Freezing one spin at a time: a lower bound for an 11-site piece of the triangular lattice in the Hubbard model

The sites, with one orbital each, lie on a triangular grid:

       1
 2   3   4   5
   6   7   8   9  10
                11

The 18 nearest-neighbour bonds are 2–3–4–5, 6–7–8–9–10–11, 1–3, 1–4, 2–6, 3–6, 3–7, 4–7, 4–8, 5–8, 5–9 and 9–11. The Hamiltonian is H = −t Σ hᵢⱼ + U Σ nᵢ↑nᵢ↓, where hᵢⱼ = Σσ (c†ᵢσ cⱼσ + h.c.) hops along a bond. Here t = 1 and U = 3, so energies are in units of t.

We bound E₀, the lowest energy of this finite lattice model with 10 electrons, from below using only 11×11 matrices.

Bounds are rounded outwards (lower ones down, upper ones up), unless marked “about”. Gaps and percentages come from the printed numbers.

The one-electron levels are −3.722, −2.488, −1.483, −0.693, −0.106, 1 (three times), 1.452, 2 and 2.040, so 10 free electrons close a shell below a gap of 1.106. Minimizing the one-body part and the interaction separately gives about −16.98. From above, the best determinant found, which breaks spin symmetry with |n↑ − n↓| up to 0.45, gives −10.056 and a Lanczos vector of spin 0 over 213,444 determinants gives E₀ ≤ −11.351, a correlation energy of 1.295.

Every multiplet has a state with five electrons of each spin. Write H = H↑ + H↓, where H↑ has the up spins' one-body terms and half of the interaction. The down electrons don't move in H↑ (a Falicov–Kimball model), so its minimum is found by freezing them on five sites, raising those by 1.5, and filling the lowest five levels. H↓ has the same minimum. There are 462 patterns, in 336 symmetry classes, and all were bounded in interval arithmetic in 0.01 s. These are the lowest eight and the highest two. A bond is cut if just one of its ends holds a frozen electron.

frozen on | equivalent patterns | bonds cut | moving electrons there | energy ≥
{3, 4, 6, 8, 10} | 2 | 13 | 1.15 | −6.2068
{4, 6, 8, 9, 10} | 2 | 12 | 1.16 | −6.1851
{3, 6, 8, 9, 10} | 2 | 12 | 1.17 | −6.1751
{3, 4, 8, 9, 10} | 2 | 12 | 1.20 | −6.1646
{3, 4, 6, 9, 10} | 2 | 13 | 1.19 | −6.1641
{3, 4, 6, 8, 9} | 1 | 13 | 1.21 | −6.1486
{3, 4, 5, 6, 10} | 2 | 12 | 1.17 | −6.1138
{3, 6, 8, 10, 11} | 1 | 12 | 1.21 | −6.1112
{1, 2, 4, 6, 7} | 1 | 8 | 1.77 | −5.2226
{1, 2, 6, 7, 8} | 1 | 9 | 1.85 | −5.1857

With {3, 4, 6, 8, 10} frozen, the filled levels are −2.928, −2.008, −0.856, −0.353 and −0.062, and the next is 1.242. No pattern cuts more than its 13 bonds. Before rounding, the filled levels add up to the table's first energy, so E₀ ≥ 2×(−6.2068) = −12.4136. That closes 81% of the distance from −16.98 to the upper bound and leaves 82% of the correlation energy.

Nothing yet makes the frozen and the moving electrons share one density, as the two spins do at Sᶻ = 0 in any multiplet. Adding Σ wᵢ(nᵢ↑ − nᵢ↓) to H↑ and subtracting it from H↓ leaves H unchanged, and keeps the halves mirror images. A moving electron now pays wᵢ and a frozen one −wᵢ. The table gives mean densities per spin and site for the pattern above, each rounded on its own, and tuned values of w, with w₁ = 0.

equivalent sites | frozen | moving | trial state | w
1 | 0 | 0.78 | 0.50 | 0
2 | 0 | 0.75 | 0.49 | −0.05
3 | 1 | 0.26 | 0.41 | −0.14
4 | 1 | 0.25 | 0.43 | −0.14
5 | 0 | 0.61 | 0.48 | −0.06
6 | 1 | 0.23 | 0.45 | −0.14
7 | 0 | 0.71 | 0.53 | 0
8 | 1 | 0.23 | 0.44 | −0.12
9 | 0 | 0.44 | 0.43 | −0.13
10, 11 | 1/2 | 0.37 | 0.43 | −0.19

lowest patterns now | bonds cut | filled levels' sum ≥ | Σw over the pattern | energy ≥
{4, 6, 8, 9, 10} | 12 | −6.6068 | −0.72 | −5.8868
{3, 4, 6, 8, 9} | 13 | −6.5567 | −0.67 | −5.8867
{3, 4, 6, 8, 10} | 13 | −6.6136 | −0.73 | −5.8836
{1, 2, 5, 7, 9} | 13 | −6.1221 | −0.24 | −5.8821
{1, 2, 8, 9, 10} | 10 | −6.3705 | −0.49 | −5.8805
{3, 4, 5, 6, 10} | 12 | −6.5494 | −0.67 | −5.8794

So E₀ ≥ 2×(−5.8868) = −11.7736, and the gap shrinks by 60%, to 33% of the correlation energy. For other U and electron numbers N the same steps give:

U | N | a lowest pattern at w = 0 | bonds cut | E₀ ≥ | with tuned w | E₀ ≤ (determinant)
−4 | 10 | {1, 2, 5, 7, 10} | 13 | −30.048 | −29.286 | −27.467
0.5 | 10 | {3, 4, 8, 9, 10} | 12 | −16.046 | −15.876 | −15.812
2 | 10 | {3, 4, 6, 8, 10} | 13 | −13.673 | −13.100 | −12.330
4 | 10 | {3, 4, 6, 8, 10} | 13 | −11.359 | −10.743 | −8.396
8 | 10 | {4, 6, 8, 9, 10} | 12 | −8.560 | −8.231 | −5.438
16 | 10 | {3, 6, 8, 10, 11} | 12 | −6.384 | −6.194 | −3.636
3 | 4 | {1, 2} | 4 | −12.052 | −11.555 | −11.193
3 | 6 | {1, 2, 7} | 8 | −14.241 | −13.566 | −12.776
3 | 8 | {2, 5, 7, 10} | 11 | −14.121 | −13.628 | −12.415
3 | 12 | {3, 4, 5, 6, 8, 9} | 10 | −8.703 | −7.783 | −5.857
3 | 14 | {1, 3, 4, 5, 7, 8, 9} | 5 | −2.916 | −2.053 | −0.510
3 | 16 | {1, 3, 4, 5, 6, 7, 8, 9} | 4 | 4.391 | 5.411 | 6.171